Raising a lower bound with many small moment matrices: one empty orbital and three lone pairs of the nitrite ion with its O1–N and N–O3 bonds stretched to 1.65 Å

The nitrite ion (NO₂⁻, SMILES O=N[O-], with its heavy atoms numbered from the left), with its O1–N and N–O3 bonds stretched from 1.27 to 1.65 Å. It lies in the yz plane. We keep 6 electrons in 4 localized RHF/6-31G orbitals, and freeze the other 18. Filled in the mean field: 1 = px(O1), 2 = px(O3), 3 = p(O1). Empty: 4 = px(N).

Let a_p and b_p remove an up and a down electron from orbital p, and E_pq = a_p†a_q + b_p†b_q. Then H = Σ h_pq E_pq + ½ Σ (pq|rs) (E_pq E_rs − δ_qr E_ps) is defined by these rounded integrals, with h_pq = h_qp and (pq|rs) = (qp|rs) = (rs|pq). Any others are set to zero. That can drop small repulsion integrals, apart from their mean field, which we add to h. With that and the rounding, this H is only a model of the active space. Energies are in millihartree.
h11 = −2569, h22 = −1702, h33 = −2663, h44 = −1650, h12 = 27, h14 = 283, h24 = −23
(11|11) = 672, (11|22) = 206, (11|33) = 647, (11|44) = 359, (22|22) = 672, (22|33) = 197, (22|44) = 359, (33|33) = 769, (33|44) = 327, (44|44) = 619
(12|12) = 5, (13|13) = 34, (14|14) = 73, (24|24) = 73, (34|34) = 4
(11|12) = −14, (11|14) = −120, (11|24) = 43, (22|12) = −14, (22|14) = 43, (22|24) = −120, (33|12) = −15, (33|14) = −123, (33|24) = 36, (44|12) = 24, (44|14) = 80, (44|24) = 80
(12|14) = 14, (12|24) = 14, (13|23) = −2, (13|34) = −11, (14|24) = 14

E₀ is the lowest energy of this finite-basis H for 6 electrons with total spin 0. ⟨H⟩ is linear in the moments γ_pq = ⟨E_pq⟩ and Γ(pq|rs) = ⟨E_pq E_rs⟩ − δ_qr γ_ps, the spin-free one- and two-electron reduced density matrices (RDMs). As H is real, we can take the state to be real, with γ_pq = γ_qp and Γ(pq|rs) = Γ(rs|pq) = Γ(qp|sr). Minimizing ⟨H⟩ over all values of the moments that meet a chosen set of necessary conditions is a semidefinite program, and gives a lower bound (the variational 2-RDM method, or bootstrap).

Our operators are the excitations E_pq, the triplet excitations M_pq = √6 b_p†a_q, the singlet pairs S_pq = b_q a_p + b_p a_q, the triplet pairs T_pq = √6 a_q a_p, the hole pairs S† and T†, and c_p = √2 a_p and c†. The square roots only clear fractions. Averaging a state over all directions of its spin leaves γ and Γ unchanged, so we always do so, for trial states too. Then γ and Γ determine the averages of our operators' products. Normal ordering gives
⟨E_pq†E_rs⟩ = δ_pr γ_qs + Γ(qp|rs)
⟨M_pq†M_rs⟩ = 3δ_pr γ_qs − Γ(qp|rs) − 2Γ(qs|rp)
⟨S_pq†S_rs⟩ = Γ(pr|qs) + Γ(ps|qr)
⟨T_pq†T_rs⟩ = Γ(pr|qs) − Γ(ps|qr)
For holes, add 2δ_pq w_rs + 2δ_rs w_pq − δ_ps w_rq − δ_rq w_ps to each Γ(pq|rs), where w = δ − γ.

The N-representability conditions that we impose are:
- Sum rules, two for the number of electrons and one for the total spin: R = Σ γ_pp − 6, R_pq = Σ_r Γ(pq|rr) − 5γ_pq and V_pq = Σ_r Γ(pr|rq) + γ_pq are zero.
- Box bounds: 0 ≤ γ_pp ≤ 2, 0 ≤ Γ(pp|qq) ≤ 4, and any other γ is within ±1 and Γ within ±2.
- ⟨A†A⟩ ≥ 0 for each single operator A above.
- The square O†O has ⟨O†O⟩ ≥ 0 for every real combination O of the operators in a chosen basis, so that their moment matrix ⟨A†B⟩ is positive semidefinite. It has a block for each type of operator, and the constant 1 counts as type E. Complete blocks give the P (S, T), Q (S†, T†) and G (E, M) conditions. With only two holes, Q alone would already be exact.

This H is small enough to diagonalize, so we do that first. To make a trial state, we take the main kets of the exact lowest state, and optimize and round their amplitudes. This trial state, which we don't normalize, gives an upper bound. In its kets, pq creates the singlet pair a_p†b_q† + a_q†b_p†, and pp creates a_p†b_p†.
ψ = 500|11 22 33⟩ − 44|22 33 44⟩ − 43|11 33 44⟩ + 24|14 22 33⟩ + 22|11 24 33⟩ + 16|12 33 44⟩
Its energy is U ≈ −7646.462, and its correlation energy, counted from its first ket, is 13.5. The orbitals hold 1.98, 1.98, 2.00 and 0.04 electrons. By the gap we mean U minus the lower bound, and by a gain or loss a rise or fall of the lower bound. We also solve with complete blocks beforehand, and use that bound and E₀ to judge our progress and decide when to stop.

We start with these operators in the basis:
Complete blocks: E, S, T†
The bound is then −7677.2.

Small matrices are cheaper than large ones, so instead of enlarging that basis we now choose small sets of operators of one type, and require each set's own moment matrix to be positive semidefinite. Sets may overlap. A step can start a new set, extend one, or merge two, and its cost is the number of new entries below the diagonal. At each step we look for moves that would rule out the current minimizer, and shortlist them by cheap estimates that use ψ. We try each candidate by solving again, and keep the one that gains most for its cost. Those that we show or work through are picked afterwards: the best of each sort of move, and a random sample of the others. Choices are made before rounding, and ties or very near ties are broken arbitrarily. Gains, losses and computed bounds follow from the rounded gaps, so a very small gain or loss shows as zero. Moments, matrix entries, weights and other diagnostics are each rounded from unrounded values, so they can disagree in the last digits, or show as zero when small. Numbers are computed in floating point unless they are called proved. Proved bounds are rounded outwards, and the windows between them come from the printed numbers, as do percentages. By the minimizer we mean the optimal moments, taken near their analytic centre if they aren't unique.

The dual solution is a certificate: it writes ⟨H⟩ as the bound plus nonnegative terms, such as weighted squares. A term's slack is its value in ψ, so the slacks add up to the gap and show where the bound, or ψ, falls short. In a tight certificate, an operator's square can therefore have a large weight only if the operator nearly annihilates ψ. A certificate's split into squares isn't unique, so squares that we quote in different places can come from different splits.

Step 1. The gap is 30.7. We try 18 candidates, and show 5.
Terms with most slack, taking at most one from each block: the square of E22 + 0.48 E44 + 0.37 E14 − 1.8 + … with weight 360 has 16.
The minimizer has Γ(11|11) = 1.58 (1.97 in ψ), Γ(11|14) = 0.26 (0.09 in ψ; coefficient −240 in ⟨H⟩, counting every term with this moment), γ11 = 1.790, γ14 = 0.10, γ44 = 0.44, Γ(11|44) = 0.61 and Γ(14|41) = −0.09. For O = S11† − 0.7 S14†,
⟨O†O⟩ = [4 − 4γ11 + 2Γ(11|11)] + 0.49[2 − γ11 − γ44 + Γ(11|44) + Γ(14|41)] − 1.4[2Γ(11|14) − 2γ14] = 0.00 + 0.14 − 0.45 = −0.31, against 0.012 in ψ.
candidate | a violated O | ⟨O†O⟩ | in ψ | cost | gain
start {S11†, S14†} | S11† − 0.7 S14† | −0.31 | 0.012 | 1 | 8.5
start {S11†, S14†, S22†} | S11† − 0.9 S22† − 0.5 S14† | −1.3 | <0.01 | 3 | 9.5
start {S22†, S24†} | S22† − 0.7 S24† | −0.33 | 0.012 | 1 | 14.0
start {S22†, S44†} | S22† + 0.2 S44† | −0.12 | 0.051 | 1 | 0.7
start {S33†, S44†} | S33† + 0.04 S44† | −0.0045 | 0.0062 | 1 | 0.1
We start {S22†, S24†}.

Step 2. The gap is 16.69. We try 18 candidates, and show 7.
Terms with most slack: the square of E22 + 0.65 E14 + 0.61 E44 − 1.71 + … with weight 172 has 10.2; the square of S44 + 0.42 S14 + 0.16 S22 + 0.12 S24 + … with weight 94 has 3.5.
The minimizer has Γ(22|22) = 1.825 (1.97 in ψ), Γ(24|24) = −0.34 (−0.17 in ψ; coefficient 73 in ⟨H⟩), γ22 = 1.902, γ44 = 0.25 and Γ(44|44) = 0.12. For O = S22† + 0.2 S44†,
⟨O†O⟩ = [4 − 4γ22 + 2Γ(22|22)] + 0.04[4 − 4γ44 + 2Γ(44|44)] + 0.8Γ(24|24) = 0.042 + 0.130 − 0.272 = −0.100, against 0.051 in ψ.
candidate | a violated O | ⟨O†O⟩ | in ψ | cost | gain
add S14† to {S22†, S24†} | S24† + 0.8 S14† − 0.8 S22† | −0.33 | 0.001 | 2 | 3.68
add S44† to {S22†, S24†} | S22† + 0.2 S44† | −0.10 | 0.051 | 2 | 5.91
start {M12, M14, M24} | M14 − 0.9 M24 − 0.5 M12 | −0.67 | 0.035 | 3 | 3.00
start {S11†, S12†, S14†} | S11† − 0.7 S14† − 0.5 S12† | −0.34 | 0.006 | 3 | 8.75
start {S11†, S14†} | S11† − 0.6 S14† | −0.20 | 0.014 | 1 | 8.27
start {S11†, S14†, S24†} | S11† − 0.8 S14† − 0.7 S24† | −0.48 | 0.001 | 3 | 8.96
start {S12†, S22†} | S22† − 0.9 S12† | −0.25 | 0.013 | 1 | 3.57
We start {S11†, S14†}.

Step 3. The gap is 8.42. We try 19 candidates, and show 7.
Slack in each block or other part of the certificate, leaving out any that rounds to zero: E 3.1, S 3.4, S† 1.9.
Terms with most slack: the square of S44 + 0.34 S14 + 0.16 S24 + 0.15 S22 + … with weight 98 has 3.3; the square of E22 + 0.64 E44 + 0.44 E14 − 2.72 + … with weight 248 has 2.2; the square of S11† − 0.6 S14† with weight 86 has 1.2.
The minimizer has Γ(22|44) = 0.15 (0.05 in ψ) and Γ(12|44) = −0.09 (−0.03 in ψ; coefficient 48 in ⟨H⟩). For A = M24, B = M14 and C = M42,
⟨A†A⟩ = 3γ44 − 2Γ(22|44) − Γ(24|42) = 0.12
⟨A†B⟩ = −2Γ(12|44) − Γ(14|42) = 0.18, ⟨B†B⟩ = 3γ44 − 2Γ(11|44) − Γ(14|41) = 0.10
⟨A†C⟩ = −3Γ(24|24) = 0.88, ⟨B†C⟩ = −3Γ(14|24) = 0.08, ⟨C†C⟩ = 3γ22 − 2Γ(22|44) − Γ(24|42) = 5.62
So O = A − 0.7B − 0.1C has ⟨O†O⟩ = −0.19, against 0.013 in ψ.
candidate | a violated O | ⟨O†O⟩ | in ψ | cost | gain
merge {S22†, S24†} and {S11†, S14†} | S24† + 0.9 S14† − 0.6 S11† | −0.10 | 0.005 | 4 | 0.83
add S14† to {S22†, S24†} | S24† + 0.8 S14† | −0.058 | 0.026 | 2 | 0.76
add S44† to {S22†, S24†} | S22† + 0.2 S44† | −0.076 | 0.051 | 2 | 4.37
start {M14, M24, M41} | M14 − 0.7 M24 − 0.1 M41 | −0.19 | 0.012 | 3 | 1.31
start {M14, M24, M42} | M24 − 0.7 M14 − 0.1 M42 | −0.19 | 0.013 | 3 | 1.28
start {S22†, S33†} | S33† − 0.9 S22† | −0.087 | 0.023 | 1 | 0.01
start {S22†, S44†} | S22† + 0.2 S44† | −0.076 | 0.051 | 1 | 3.24
We start {S22†, S44†}.

Step 4. The gap is 5.18. We try 19 candidates, and show 7.
Terms with most slack: the square of S11† − 0.58 S14† with weight 101 has 1.4; the square of E22 + 0.86 E44 + 0.69 E11 − 3.44 + … with weight 188 has 1.4.
The minimizer has Γ(11|11) = 1.909 (1.97 in ψ), γ11 = 1.950, γ44 = 0.11, Γ(14|14) = −0.26 and Γ(44|44) = 0.06. For O = S11† + 0.1 S44†,
⟨O†O⟩ = [4 − 4γ11 + 2Γ(11|11)] + 0.01[4 − 4γ44 + 2Γ(44|44)] + 0.4Γ(14|14) = 0.018 + 0.037 − 0.104 = −0.049, against 0.0006 in ψ.
candidate | a violated O | ⟨O†O⟩ | in ψ | cost | gain
merge {S22†, S24†} and {S22†, S44†} | S22† − 0.7 S24† + 0.1 S44† | −0.037 | 0.0078 | 1 | 1.13
add S22† to {S11†, S14†} | S11† − 0.9 S22† | −0.12 | <0.001 | 2 | 0.38
add S44† to {S11†, S14†} | S11† + 0.1 S44† | −0.049 | 0.0006 | 2 | 3.02
start {M14, M41} | M14 − 0.1 M41 | −0.035 | 0.0069 | 1 | 0.86
start {M31, M34} | M34 + 0.7 M31 | −0.051 | 0 | 1 | 0.17
start {S11†, S44†} | S11† + 0.1 S44† | −0.049 | 0.0006 | 1 | 1.49
start {S13†, S34†} | S13† − 0.7 S34† | −0.038 | 0 | 1 | 1.67
We start {S13†, S34†}.

Step 5. The gap is 3.51. We try 18 candidates, and show 4.
Slack by part: E 1.09, S 1.45, S† 0.97.
Terms with most slack: the square of S44 + 0.24 S24 + 0.14 S14 + 0.13 S11 + … with weight 105 has 1.2; the square of S11† − 0.82 S14† with weight 95 has 0.9.
The minimizer has γ14 = 0.03 (0.08 in ψ; coefficient 566 in ⟨H⟩). For A = S33†, B = S11† and C = S14†,
⟨A†A⟩ = 4 − 4γ33 + 2Γ(33|33) = 0
⟨A†B⟩ = 2Γ(13|13) = −0.012, ⟨B†B⟩ = 4 − 4γ11 + 2Γ(11|11) = 0.013
⟨A†C⟩ = 2Γ(13|43) = 0.010, ⟨B†C⟩ = −2γ14 + 2Γ(11|14) = 0.016, ⟨C†C⟩ = 2 − γ11 − γ44 + Γ(11|44) + Γ(14|41) = 0.02
So O = A + 0.8B − 0.6C has ⟨O†O⟩ = −0.031, against 0.0067 in ψ.
candidate | a violated O | ⟨O†O⟩ | in ψ | cost | gain
merge {S11†, S14†} and {S22†, S44†} | S11† + 0.1 S44† − 0.03 S22† | −0.052 | 0.0008 | 4 | 2.62
add S33† to {S11†, S14†} | S33† + 0.8 S11† − 0.6 S14† | −0.031 | 0.0067 | 2 | 0.16
add S44† to {S11†, S14†} | S11† + 0.1 S44† | −0.052 | 0.0006 | 2 | 2.56
start {S11†, S44†} | S11† + 0.1 S44† | −0.052 | 0.0006 | 1 | 1.85
We start {S11†, S44†}.

Step 6. The gap is 1.660. We try 20 candidates, and show 6.
Slack by part: single operators 0.14, E 0.69, S 0.48, S† 0.35.
Terms with most slack: the square of E14 + 0.93 E24 + 0.69 E44 + 0.59 E12 + … with weight 23 has 0.55; the square of S44 + 0.26 S24 + 0.25 S14 + 0.09 S11 + … with weight 77 has 0.35.
candidate | a violated O | ⟨O†O⟩ | in ψ | cost | gain
merge {S22†, S24†} and {S22†, S44†} | S22† − 0.7 S24† + 0.1 S44† | −0.022 | 0.0078 | 1 | 0.715
add S44† to {S22†, S24†} | S22† − 0.7 S24† + 0.1 S44† | −0.022 | 0.0078 | 2 | 0.715
start {M11, M14, M24} | M14 − M24 + 0.8 M11 | −0.16 | 0.023 | 3 | 0.951
start {M14, M22, M24} | M24 − 0.9 M14 + 0.7 M22 | −0.13 | 0.020 | 3 | 0.796
start {S12†, S14†, S24†} | S12† + 0.9 S14† + 0.9 S24† | −0.086 | 0.051 | 3 | 0.407
start {S12†, S44†} | S12† + 0.02 S44† | −0.0022 | 0.00056 | 1 | 0.188
We merge {S22†, S24†} and {S22†, S44†}.

Step 7. The gap is 0.945. We try 19 candidates, and show 8.
candidate | a violated O | ⟨O†O⟩ | in ψ | cost | gain
merge {S11†, S14†} and {S11†, S44†} | S11† − 0.6 S14† + 0.07 S44† | −0.0049 | 0.00045 | 1 | 0.250
add S44† to {S11†, S14†} | S11† − 0.6 S14† + 0.07 S44† | −0.0049 | 0.00045 | 2 | 0.250
add S33† to {S11†, S44†} | S11† + S33† + 0.1 S44† | −0.026 | 0.0006 | 2 | 0.128
add S12† to {S22†, S24†, S44†} | S12† − 0.5 S22† | −0.013 | 0.0005 | 3 | 0.265
add S14† to {S22†, S24†, S44†} | S24† + 0.7 S14† + 0.08 S44† | −0.011 | <0.0001 | 3 | 0.215
start {M14, M24, M42} | M24 − 0.6 M14 − 0.1 M42 | −0.029 | 0.0091 | 3 | 0.337
start {S12†, S22†} | S12† − 0.5 S22† | −0.013 | 0.0005 | 1 | 0.212
start {S12†, S22†, S44†} | S12† − 0.9 S22† − 0.06 S44† | −0.025 | 0.0008 | 3 | 0.246
We merge {S11†, S14†} and {S11†, S44†}.

Step 8. The gap is 0.695. We try 18 candidates, and show 9.
Terms with most slack: the square of S44 + 0.63 S24 + 0.62 S14 + 0.06 S22 + … with weight 38 has 0.27; the square of E14 + 0.95 E24 + 0.45 E44 − 0.58 + … with weight 43 has 0.12.
candidate | a violated O | ⟨O†O⟩ | in ψ | cost | gain
merge {S22†, S24†, S44†} and {S11†, S14†, S44†} | S11† + S22† + 0.2 S44† − 0.02 S14† | −0.023 | 0.0028 | 4 | 0.490
add S11† to {S22†, S24†, S44†} | S11† + S22† + 0.2 S44† | −0.023 | 0.0026 | 3 | 0.399
start {M14, M24, M41} | M14 − 0.5 M24 − 0.1 M41 | −0.020 | 0.0054 | 3 | 0.357
start {M14, M24, M42} | M24 − 0.6 M14 − 0.1 M42 | −0.017 | 0.0091 | 3 | 0.329
start {S11†, S22†, S44†} | S11† + S22† + 0.2 S44† | −0.023 | 0.0026 | 3 | 0.397
start {S12†, S14†} | S12† − 0.4 S14† | −0.0024 | 0.00064 | 1 | 0.061
start {S12†, S22†} | S12† − 0.4 S22† | −0.0089 | 0.00002 | 1 | 0.048
start {S24†, S33†} | S33† − 0.7 S24† | −0.010 | 0.0037 | 1 | 0.021
start {S33†, S44†} | S33† + 0.01 S44† | −0.00059 | 0.00039 | 1 | 0.036
We add S11† to {S22†, S24†, S44†}.

Step 9. The gap is 0.296. We try 18 candidates, and show 6.
Terms with most slack: the square of S44 + 0.23 S14 + 0.21 S24 + 0.08 S11 + … with weight 51 has 0.14; the square of E31 − 0.76 E34 + 0.19 E13 + … with weight 81 has 0.08.
The minimizer has Γ(12|22) = −0.0080 (−0.0096 in ψ; coefficient −28 in ⟨H⟩) and γ12 = −0.0166 (−0.0150 in ψ; coefficient 54 in ⟨H⟩). For A = S12† and B = S22†,
⟨A†A⟩ = 2 − γ11 − γ22 + Γ(11|22) + Γ(12|21) = 0.002
⟨A†B⟩ = −2γ12 + 2Γ(12|22) = 0.017, ⟨B†B⟩ = 4 − 4γ22 + 2Γ(22|22) = 0.031
So O = A − 0.5B has ⟨O†O⟩ = −0.0073, against 0.00047 in ψ.
candidate | a violated O | ⟨O†O⟩ | in ψ | cost | gain
merge {S11†, S14†, S44†} and {S11†, S22†, S24†, S44†} | S24† − 0.9 S22† + 0.8 S14† | −0.010 | 0.0001 | 2 | 0.091
add S33† to {S11†, S14†, S44†} | S33† + 0.9 S11† + 0.1 S44† | −0.020 | 0.0017 | 3 | 0.139
add S12† to {S11†, S22†, S24†, S44†} | S12† − 0.5 S22† | −0.0073 | 0.00047 | 4 | 0.090
start {M23, M34} | M34 + 0.2 M23 | −0.0027 | 0.0024 | 1 | 0.013
start {S11†, S12†} | S12† − 0.4 S11† | −0.0045 | 0.00004 | 1 | 0.026
start {S33†, S44†} | S33† + 0.02 S44† | −0.0011 | 0.0016 | 1 | 0.057
We start {S33†, S44†}.

We stop here, because the gap meets our target of 0.258. We did try 18 more candidates, which would have gained up to 0.141, but we leave them out. We end with 4 sets and 11 entries, for which the bound is −7646.701 and the gap is 0.239:
set | loss if removed
S13†, S34† | 0.816
S11†, S14†, S44† | 6.82
S11†, S22†, S24†, S44† | 10.39
S33†, S44† | 0.057
Merging all the sets of each type would take 28 entries and leave a gap of 0.081.

Completing every block, which gives all of P, Q and G, would leave a gap of 0.006. Adding the T1 and T2 conditions as well, ⟨O†O + OO†⟩ ≥ 0 for every cubic O, would leave 0.006.

For a proof in whole numbers, we take the conditions that we chose, and leave out operators or split blocks wherever that loses little. We then search for whole numbers near their sum-of-squares certificate for 1000⟨H⟩, by lattice reduction and simulated annealing, having found nothing good enough for 100⟨H⟩ or 400⟨H⟩. Each Gram matrix Z below is given by its lower triangle. It is positive semidefinite, since in Gaussian elimination no pivot is negative, and a zero pivot has only zeros beside it, and so Σ Z_AB ⟨A†B⟩ ≥ 0.

1: 116248
E21: −10028 71644
E12: −8095 −69474 70776
E14: −66564 18012 −5736 46723
E24: −65797 −2160 14222 42767 44889
E44: −45332 3773 3840 27588 27389 18174
E11: −26354 −24596 28536 10518 17999 10378 16189
E22: −25324 28743 −24803 18405 10658 9616 −4364 15573
E41: −8074 3397 −1898 5860 5053 3343 817 2687 756
E42: −7784 −1990 3407 4783 5516 3249 2788 608 534 720
Pivots: 116248, 70779, 641, 1466, 310, 18, 2.3, 0.20, 0.05, 0.09

E31: 85789
E34: −56481 45408
E13: 16968 −11096 3378
E32: 1714 −1590 298 1371
E23: −2316 −84 −458 −32 395
Pivots: 85789, 8223, 21, 1247, 5.4

S44: 49889
S14: 11865 3029
S24: 10480 2671 2361
S11: 3766 884 781 285
S22: 3766 884 781 285 285
S12: 2082 481 425 158 158 88
S33: 210 48 42 16 16 9 1
Pivots: 49889, 207, 5.6, 0.06, 0, 0.12, 0.002

S13†: 241588
S34†: −55665 13486
Pivots: 241588, 660

S11†: 106753
S14†: −83457 65605
S44†: 5445 −4236 279
Pivots: 106753, 360, 0.08

S22†: 140496
S24†: −85209 67671
S11†: 35702 −1838 33734
S44†: 11726 −4594 6109 1376
Pivots: 140496, 15993, 112, 0.11

S33†: 157054
S44†: 790 4
Pivots: 157054, 0.03

T13†: 2706237
T34†: 88818 2559243
T23†: −28716 −14268 2454730
Pivots: 2706237, 2556328, 2454356

Single squares, with |O|² = O†O: 42969|S23†|²
Sum rules: 6902473 R + 107257 R11 + 27432 R12 + 42966 R14 + 107383 R22 + 43464 R24 − 2408082 R33 + 162353 R44 − 68990 V11 − 63944 V12 + 24656 V14 − 68518 V22 + 31716 V24 + 2478472 V33 + 25877 V44
Subtract the averages of all these from 1000⟨H⟩. For example, these coefficients of 1000⟨H⟩ split as follows:
γ14: 566000 = −238836 (E) + 462102 (S†) + 532908 (T†) − 190174 (sum rules)
Γ(11|14): −240000 = 22670 (E) + 3536 (S) − 333828 (S†) + 67622 (sum rules)
Γ(11|24): 86000 = 41574 (E) + 962 (S) + 43464 (sum rules)
Γ(13|31): 34000 = 89167 (E) + 241588 (S†) − 2706237 (T†) + 2409482 (sum rules)
Γ(14|22): 86000 = 42184 (E) + 850 (S) + 42966 (sum rules)
Γ(14|33): −246000 = −111330 (S†) − 177636 (T†) + 42966 (sum rules)
Γ(22|24): −240000 = 22532 (E) + 3124 (S) − 340836 (S†) + 75180 (sum rules)
The remainder is −7644092 − 16γ11 − 18γ22 − 1239γ33 + 12γ44 + 41Γ(23|32), which by the box bounds is at least −7646720.
So E₀ ≥ −7646720/1000. The computed bound was −7646.701, so this shorter proof gives up 0.019.

With the trial state, we have proved −7646.720 ≤ E₀ ≤ −7646.462, a window of 0.258, or 1.9% of ψ's correlation energy. Our earlier diagonalization gave E₀ ≈ −7646.469, so the lower bound is off by 0.251 and the upper by 0.007.